Sturmian bounds for Be₂H₄¹¹⁺ as a piece of the face-centred cubic lattice

Nuclei 1–6, of charges 1, 1, 4, 1, 1, 4, are fixed at (0,0,0), (0,1,1), (0,2,0), (1,0,1), (1,1,0) and (2,1,1), in units of 0.8/√2. An electron in ℝ³, at distances r₁, …, r₆ from them, has H = −½Δ − 1/r₁ − 1/r₂ − 4/r₃ − 1/r₄ − 1/r₅ − 4/r₆ in atomic units. We enclose its ground energy E.

Bounds are rounded outwards (lower ones down, upper ones up), and the ratios Mv/v up for E's lower bound and down for its upper one. Gaps and percentages of −E come from the printed bounds.

The point group is C₁, and no two sites are equivalent. The table gives the distances Rᵢⱼ, the potential of the other charges Zⱼ, and ⟨H⟩ (rounded up) in each nucleus's own 1s orbital. Distances, overlaps and matrices are shown rounded, but used unrounded.
site | to 1 | to 2 | to 3 | to 4 | to 5 | to 6 | Σ Zⱼ/Rᵢⱼ | 1s energy
1 | 0 | 0.8 | 1.13 | 0.8 | 0.8 | 1.39 | 10.2 | −8.09
2 | 0.8 | 0 | 0.8 | 0.8 | 0.8 | 1.13 | 12.3 | −8.82
3 | 1.13 | 0.8 | 0 | 1.39 | 0.8 | 1.39 | 6.99 | −14.9
4 | 0.8 | 0.8 | 1.39 | 0 | 0.8 | 0.8 | 11.6 | −8.52
5 | 0.8 | 0.8 | 0.8 | 0.8 | 0 | 0.8 | 13.8 | −9.25
6 | 1.39 | 1.13 | 1.39 | 0.8 | 0.8 | 0 | 6.99 | −14.9
Site 3 gives E ≤ −14.9, and merging all 12 units of charge gives E ≥ −72.

In the inner product of −½Δ + k²/2, k/rᵢ = Σₙ Pᵢₙ/n, where Pᵢₙ projects on the n² Sturmians of shell n about site i (hydrogen orbitals, all with exponent k). So H ≥ −k²/2 exactly when K = Σ ZᵢPᵢₙ/n is at most k (Birman–Schwinger). Past shell N, replacing 1/n by 1/(N+1) raises K and gives a lower bound on E, while replacing it by 0 gives an upper bound. As Σₙ Pᵢₙ = 1, either leaves a finite matrix.

For N = 1, K ≤ 6 + ½Σ ZᵢPᵢ₁, and that sum's nonzero eigenvalues are those of Mᵢⱼ = S(Rᵢⱼ)Zⱼ, with the overlap S(R) = (1+kR)e^(−kR). For a positive v, the top one lies between the least and greatest (Mv)ᵢ/vᵢ (Collatz–Wielandt). At k = 8.1, S(0.8) = 0.011, S(1.13) = 0.0011 and the rest are under 0.0005. Here are M and a v:
M | 1 | 2 | 3 | 4 | 5 | 6 | v | Mv/v
1 | 1 | 0.011 | 0.004 | 0.011 | 0.011 | 0.001 | 1 | 1.040
2 | 0.011 | 1 | 0.046 | 0.011 | 0.011 | 0.004 | 1 | 1.085
3 | 0.001 | 0.011 | 4 | <0.001 | 0.011 | 0.001 | 1 | 4.025
4 | 0.011 | 0.011 | 0.001 | 1 | 0.011 | 0.046 | 1 | 1.081
5 | 0.011 | 0.011 | 0.046 | 0.011 | 1 | 0.046 | 1 | 1.127
6 | <0.001 | 0.001 | 0.001 | 0.011 | 0.011 | 4 | 1 | 4.025
So K ≤ 6 + 4.025/2 ≤ 8.1, and E ≥ −32.805.
For the upper bound, K ≥ Σ ZᵢPᵢ₁. At k = 4.1, S(0.8) = 0.161, S(1.13) = 0.055 and S(1.39) = 0.023. Here are M and a v:
M | 1 | 2 | 3 | 4 | 5 | 6 | v | Mv/v
1 | 1 | 0.161 | 0.218 | 0.161 | 0.161 | 0.091 | 0 | –
2 | 0.161 | 1 | 0.644 | 0.161 | 0.161 | 0.218 | 0 | –
3 | 0.055 | 0.161 | 4 | 0.023 | 0.161 | 0.091 | 3 | 4.114
4 | 0.161 | 0.161 | 0.091 | 1 | 0.161 | 0.644 | 0 | –
5 | 0.161 | 0.161 | 0.644 | 0.161 | 1 | 0.644 | 1 | 4.220
6 | 0.023 | 0.055 | 0.091 | 0.161 | 0.161 | 4 | 2 | 4.217
So K reaches 4.114 ≥ 4.1, and E ≤ −8.405.

More shells, with k tuned, give these bounds in interval arithmetic.
N | functions | tail 12/(N+1) | lower | upper | gap/(−E) | time
1 | 6 | 6 | −32.1 | −8.8 | 151% | 30 ms
2 | 30 | 4 | −22.4 | −10.6 | 76% | 20 ms
3 | 84 | 3 | −18.6 | −12.9 | 37% | 30 ms
4 | 180 | 12/5 | −17.0 | −14.2 | 18% | 60 ms
6 | 546 | 12/7 | −16.06 | −15.16 | 5.8% | 0.2 s
8 | 1224 | 4/3 | −15.85 | −15.42 | 2.8% | 1.5 s
9 | 1710 | 6/5 | −15.80 | −15.48 | 2.1% | 2.6 s
From N = 6 to 9 the gap falls like N^−2.6. The upper bound passes site 3's −14.9 by N = 6. An uncertified Ritz calculation in 330 Gaussians gives −15.67.

A cut only misprices the weight beyond it. Here, uncertified, are the N = 9 trial state's weights ⟨Pᵢₙ⟩ in percent, the Gaussians' ⟨1/rᵢ⟩ = −∂E/∂Zᵢ, and the same derivative of the N = 2 lower bound.
site | n=1 | 2 | 3 | 4 | 5 | 6 | n>6 | ⟨1/rᵢ⟩ | at N=2
1 | 0.8 | 6.0 | 19.8 | 28.3 | 17.0 | 8.6 | 19.5 | 0.914 | 2.19
2 | 4.7 | 19.2 | 30.0 | 19.6 | 11.2 | 4.7 | 10.6 | 1.25 | 2.21
3 | 37.5 | 12.6 | 9.9 | 11.4 | 11.1 | 6.3 | 11.2 | 2.17 | 4.38
4 | 3.0 | 14.5 | 27.3 | 19.8 | 11.7 | 9.1 | 14.6 | 1.11 | 2.21
5 | 11.2 | 27.9 | 29.1 | 17.4 | 4.3 | 3.0 | 7.1 | 1.54 | 2.24
6 | 36.7 | 12.4 | 9.9 | 11.8 | 11.6 | 6.2 | 11.4 | 2.14 | 4.38
So ⟨−½Δ⟩ ≈ −15.67 + 0.914 + 1.25 + 4×2.17 + 1.11 + 1.54 + 4×2.14 ≈ 6.4. Cutting only some sites from 6 shells to 2 drops the lower bound from −16.06 to −18.89 for {3} (18% of −E), −18.89 for {6} (18%), −16.62 for {1} (3.6%), −16.55 for {4} (3.2%), −16.47 for {2} (2.6%) and −16.35 for {5} (1.9%).

Taking one nucleus away, with the others fixed, releases its repulsion less the rise in E:
removed | N | new E | repulsion lost | net energy released
1 | 8 | [−14.95, −14.54] | [10.17, 10.18] | [8.91, 9.65]
2 | 8 | [−14.69, −14.25] | [12.28, 12.29] | [10.73, 11.50]
3 | 10 | [−12.29, −12.14] | [27.96, 27.97] | [24.30, 24.78]
4 | 8 | [−14.84, −14.42] | [11.63, 11.64] | [10.25, 11.00]
5 | 8 | [−14.40, −13.93] | 13.75 | [11.88, 12.67]
6 | 10 | [−12.29, −12.14] | [27.96, 27.97] | [24.30, 24.78]
These bounds don't decide whether losing 3 or 6 releases most.